Shooting with a truncated series for a quadratic-plus-sextic potential in three dimensions

(a) A particle in three dimensions has H = −∇² + V with V = 2r⁶ + 4r² (ħ²/2m = 1). E₀ is its lowest energy with angular momentum ℓ = 2. Enclose E₀ with a few terms of a Taylor series.
(b) As in (a), with ℓ = 3.

(a) Writing ψ = r²Yf(r), with Y a spherical harmonic, makes f a radial function in 7 dimensions, with ∇²f = f″ + 6f′/r and weight r⁶.

Solve (H − E)Pφ = 0 by a series P = Σcₙrⁿ with c₀ = 1, and cut it off, leaving (H − E)Pφ = Rφ. If P > 0 and R ≥ 0, Barta's inequality gives E₀ ≥ E. If R ≤ 0 up to a first zero of P, then Pφ cut off there is a trial state, and E₀ ≤ E.

With E = 18 and φ = e^(−9r²/4), n(n + 5)cₙ = (9n − 9/2)cₙ₋₂ − (65/4)cₙ₋₄ + 2cₙ₋₈. So c₂ = (27/2)/14 = 27/28 and c₄ = (243/8 − 65/4)/36 = 113/288. Stopping there,
  P = 113r⁴/288 + 27r²/28 + 1 > 0
  R = 113r¹⁰/144 + 27r⁸/14 − 5041r⁶/1152 + 1681r⁴/448 = r⁴(r² − 1)²(113r²/144 + 1763/504) + 14801r⁶/8064 + 1025r⁴/4032 ≥ 0
so E₀ ≥ 18.

With E = 41/2 and φ = e^(−2r²), n(n + 5)cₙ = (8n − 17/2)cₙ₋₂ − 12cₙ₋₄ + 2cₙ₋₈. So c₂ = (15/2)/14 = 15/28, c₄ = (705/56 − 12)/36 = 11/672 and c₆ = (869/1344 − 45/7)/66 = −7771/88704. Stopping there,
  P(2) = 1 + 15/7 + 11/42 − 7771/1386 < 0
  −R = 7771r¹²/44352 − 11r¹⁰/336 − 15691r⁸/7392 + 180871r⁶/59136 = (7771/44352)r⁸(r² − 2)² + (463/693)r⁶(r² − 17/8)² + 353r⁸/22176 + 1055r⁶/25344 ≥ 0 up to r = 2
so E₀ ≤ 41/2 = 20.5.

So 18.00 ≤ E₀ ≤ 20.50, a gap of 13% of the height above the bottom of the well. Numerically (uncertified) E₀ ≈ 19.890. On the same scale the lower bound misses it by 9.5%, and the upper by 3.1%.

(b) Writing ψ = r³Yf(r), with Y a spherical harmonic, makes f a radial function in 9 dimensions, with ∇²f = f″ + 8f′/r and weight r⁸.

With E = 26 and φ = e^(−5r²/2), n(n + 7)cₙ = (10n − 1)cₙ₋₂ − 21cₙ₋₄ + 2cₙ₋₈. So c₂ = 19/18 and c₄ = (247/6 − 21)/44 = 11/24. Stopping there,
  P = 11r⁴/24 + 19r²/18 + 1 > 0
  R = 11r¹⁰/12 + 19r⁸/9 − 61r⁶/8 + 39r⁴/8 = (11/12)r⁶(r² − 1)² + (71/18)r⁴(r² − 615/568)² + 2279r⁴/9088 ≥ 0
so E₀ ≥ 26.

With E = 28 and φ = e^(−2r²), n(n + 7)cₙ = (8n − 8)cₙ₋₂ − 12cₙ₋₄ + 2cₙ₋₈. So c₂ = 8/18 = 4/9, c₄ = (32/3 − 12)/44 = −1/33 and c₆ = (−40/33 − 16/3)/78 = −12/143. Stopping there,
  P(2) = 1 + 16/9 − 16/33 − 768/143 < 0
  −R = 24r¹²/143 + 2r¹⁰/33 − 2440r⁸/1287 + 334r⁶/143 = (24/143)r⁸(r² − 2)² + (314/429)r⁶(r² − 826/471)² + 51274r⁶/606177 ≥ 0 up to r = 2
so E₀ ≤ 28.

So 26.00 ≤ E₀ ≤ 28.00, a gap of 7.4% of the height above the bottom of the well. Numerically (uncertified) E₀ ≈ 27.187. On the same scale the lower bound misses it by 4.4%, and the upper by 3.0%.